Moment hierarchy for the spin-1 Heisenberg model on the square-kagome lattice, J = (1, 1)

Spins 1 sit on the infinite square-kagome lattice (corner-sharing triangles around squares and octagons). Its 2D cell has six sites (A1, A2, B1 to B4), and B2(0,1) is B2 shifted by (0,1) cells. Each cell's twelve bonds form two symmetry classes:
class 1, J₁ = 1: A1–B1, A1–B2(0,1), A1–B3, A1–B4(0,1), A2–B1(−1,0), A2–B2(−1,0), A2–B3, A2–B4 (making a connected net)
class 2, J₂ = 1: B1–B2, B1–B3, B2–B4, B3–B4 (making squares)
H = Σ J Sᵢ·Sⱼ counts each bond once, with ħ = 1. Bound the ground-state energy per site, e.

Bounds and proved ranges are rounded outwards (lower ends down, upper ends up), and a tiny safety margin can shift even round values. Gaps and percentages come from the printed numbers.

Let c₁, c₂ be the means of ⟨S·S⟩ over each class. Then e = (4/3)c₁ + (2/3)c₂. Squares give a first bound. Their four-spin terms cancel by S×S = iS, and an unbonded pair is given its extreme S·S.
Let S be A1's spin, and L₁ the sum over B1, B2(0,1), B3, B4(0,1). For U = −4S − L₁ + iS×L₁ and V = 4 + S·L₁,
  0 ≤ U†·U + V² = 48 + 21S·L₁ + 3L₁².
On average S·L₁ = 4c₁ and L₁² ≤ 16 + 4c₂, so 84c₁ + 12c₂ ≥ −96.
Let S be B1's spin, and L₁ the sum over A1, A2(1,0) and L₂ the sum over B2, B3. For U = −4S − L₁ − L₂ + iS×(L₁ + L₂) and V = 4 + S·(L₁ + L₂),
  0 ≤ U†·U + V² = 48 + 21S·L₁ + 21S·L₂ + 3L₁² + 6L₁·L₂ + 3L₂².
On average S·L₁ = 2c₁, S·L₂ = 2c₂, L₁² ≤ 6, L₁·L₂ ≤ 2 + 2c₁ and L₂² ≤ 6, so 54c₁ + 42c₂ ≥ −96.
Multiplying by 0.006944 and 1/72 and adding gives e ≥ −1.99996 + R, with the remainder R = 0.00004 c₁ + 0.000006 c₂ (rounded away from zero). Since c₁ ≥ −2 and c₂ ≥ −2, R ≥ −0.0001. So e ≥ −2.0001.

Any state bounds e from above. These repeat a unit along the given cell vectors, perhaps with commuting or disjoint gates on top, so that interval arithmetic can evaluate them on the infinite lattice.
optimized unit | repeated by | e ≤
six unentangled spins | (1,0) (0,1) | −1 + 10⁻⁶
six spins with 12 commuting gates exp(−iθSᶻSᶻ), one a bond, in local axes | (1,0) (0,1) | −1.2568
one 10-site, one 8-site and one 6-site cluster | (2,0) (0,2) | −1.2958
one 10-site and one 8-site cluster joined by four 3-site gates | (1,1) (1,−2) | −1.3691

The matrix ⟨P†Q⟩ over any list of operators is positive semidefinite in every state. A ground state averaged over symmetries keeps its energy, so entries can be equated under translations and 8 point operations, and many vanish or coincide by spin symmetries and time reversal. Optimizing over the remaining entries, or moments, is a semidefinite program, whose dual certificate is verified in interval arithmetic. Lists are centred on A1 and B1, with 1 included, and reach is the sum of an operator's sites' distances from the centre, in bonds. For example, with A1, B1, B3 as sites 0 to 2, the matrix's real part, summed over components, includes
P \ Q | S₀ | S₁ | S₂ | iS₀×S₁ | iS₀×S₂
S₀ | 2 | c₁ | c₁ | −c₁ | −c₁
S₁ | c₁ | 2 | c₂ | c₁ | 0
S₂ | c₁ | c₂ | 2 | 0 | c₁
iS₀×S₁ | −c₁ | c₁ | 0 | 4 − c₁ − ⟨(S₀·S₁)²⟩ | 2c₂ − Re⟨(S₀·S₁)(S₀·S₂)⟩
iS₀×S₂ | −c₁ | 0 | c₁ | 2c₂ − Re⟨(S₀·S₁)(S₀·S₂)⟩ | 4 − c₁ − ⟨(S₀·S₂)²⟩

rung | operators added (how many at each centre) | moments | e ≥ | relative gap to −1.3691 | uncertified c₁, c₂ | seconds
1 | Sᵢ to reach 1 (5+5) | 7 | −2.0001 | 46% | −1.00, −1.00 | <0.1
2 | Sᵢ to reach 4 (41+41) | 72 | −2.0001 | 46% | −1.00, −1.00 | <0.1
3 | Sᵢ·Sⱼ on bonds to reach 6 (36+38) | 189 | −2.0001 | 46% | −1.00, −1.00 | <0.1
4 | Sᵢ×Sⱼ on bonds to reach 6 (36+38) | 404 | −1.5936 | 16% | −0.79, −0.81 | 0.2
5 | rank-2 SᵢSⱼ on bonds to reach 6 (36+38) | 404 | −1.5936 | 16% | −0.79, −0.81 | 0.2
6 | products of spins two steps apart to reach 3 (60+63) | 1032 | −1.5843 | 16% | −0.78, −0.81 | 0.8
7 | three-spin products to reach 2 (24+24) | 1328 | −1.5234 | 11% | −0.75, −0.79 | 1
8 | Sᵢ·Sⱼ on bonds to reach 9 (94+94); Sᵢ×Sⱼ on bonds to reach 8 (70+70); rank-2 SᵢSⱼ on bonds to reach 8 (70+70); products of spins two steps apart to reach 6 (222+213); three-spin products to reach 6 (184+168) | 6941 | −1.5047 | 9.9% | −0.74, −0.78 | 99
Rank 2 is the symmetric traceless part of the tensor product, and pairs two steps apart get all three products. Three-spin products live on connected triples, as Sᵢ(Sⱼ·Sₖ) and Sᵢ·(Sⱼ×Sₖ).

Starting from rung 7's −1.5234, each group of operators is either dropped or extended by one shell, and the extensions' gains were used to choose rung 8:
operators | e ≥ if dropped | next reach (how many) | moments | e ≥ if extended
Sᵢ | −1.5817 | 5 (61+59) | 1567 | −1.5234
Sᵢ·Sⱼ on bonds | −1.5444 | 7 (56+58) | 1461 | −1.5227
Sᵢ×Sⱼ on bonds | −1.5894 | 7 (56+58) | 1594 | −1.5228
rank-2 SᵢSⱼ on bonds | −1.5234 | 7 (56+58) | 1727 | −1.5234
products of spins two steps apart | −1.5291 | 4 (108+102) | 1782 | −1.5210
three-spin products | −1.5843 | 3 (56+56) | 1673 | −1.5104
Dropping Sᵢ×Sⱼ on bonds costs most, 0.066 or 43% of that rung's gap. Of the extensions that were run, that of three-spin products gains most, 0.013 or 8.4% of that rung's gap.

Rung 8 raises the −2.0001 worked out above to −1.5047, with a separate certificate that isn't printed. So −1.5047 ≤ e ≤ −1.3691, which is 0.3691 to 0.5047 below the unentangled state's −1. Diagonalizing 12 sites with periods (1,1) (1,−1) gives an uncertified −1.4684. Minimizing and maximizing a mean under rung 7 and e ≤ −1.3691 bounds it too.
symmetry-averaged mean | rung 8, uncertified | best trial state | proved range
c₁ | −0.737 | −0.663 | −1.000 to −0.386
c₂ | −0.783 | −0.727 | −1.282 to −0.054
S·S on A1–B2 (2 steps) | 0.180 | not run | −0.625 to 0.667
S·S on A1–A2 (2 steps) | 0.292 | not run | −0.559 to 0.979
S·S on A1–B1(−1,0) (3 steps) | −0.153 | not run | ≥ −1.145
S·S on A1–A1(0,1) (3 steps) | −0.326 | not run | ≥ −1.642
S·S on A1–A1(1,0) (4 steps) | 0.100 | not run | not run

At other values of J₂, rung 7 and a state with commuting gates, its repeating unit and angles chosen afresh for each row, give these bounds, beside the rung's uncertified means:
J₂ | e ≥ | e ≤ | relative gap | c₁ | c₂ | S·S on A1–B2
0.25 | −1.4726 | −1.4172 | 3.9% | −1.22 | 0.90 | −0.73
0.5 | −1.3520 | −1.2622 | 7.1% | −1.03 | 0.08 | −0.12
0.75 | −1.4078 | −1.1880 | 19% | −0.84 | −0.58 | 0.18
1.25 | −1.6670 | −1.3831 | 21% | −0.67 | −0.93 | 0.23
1.5 | −1.8331 | −1.5383 | 19% | −0.58 | −1.06 | 0.24
2 | −2.2236 | −1.8933 | 17% | −0.40 | −1.26 | 0.23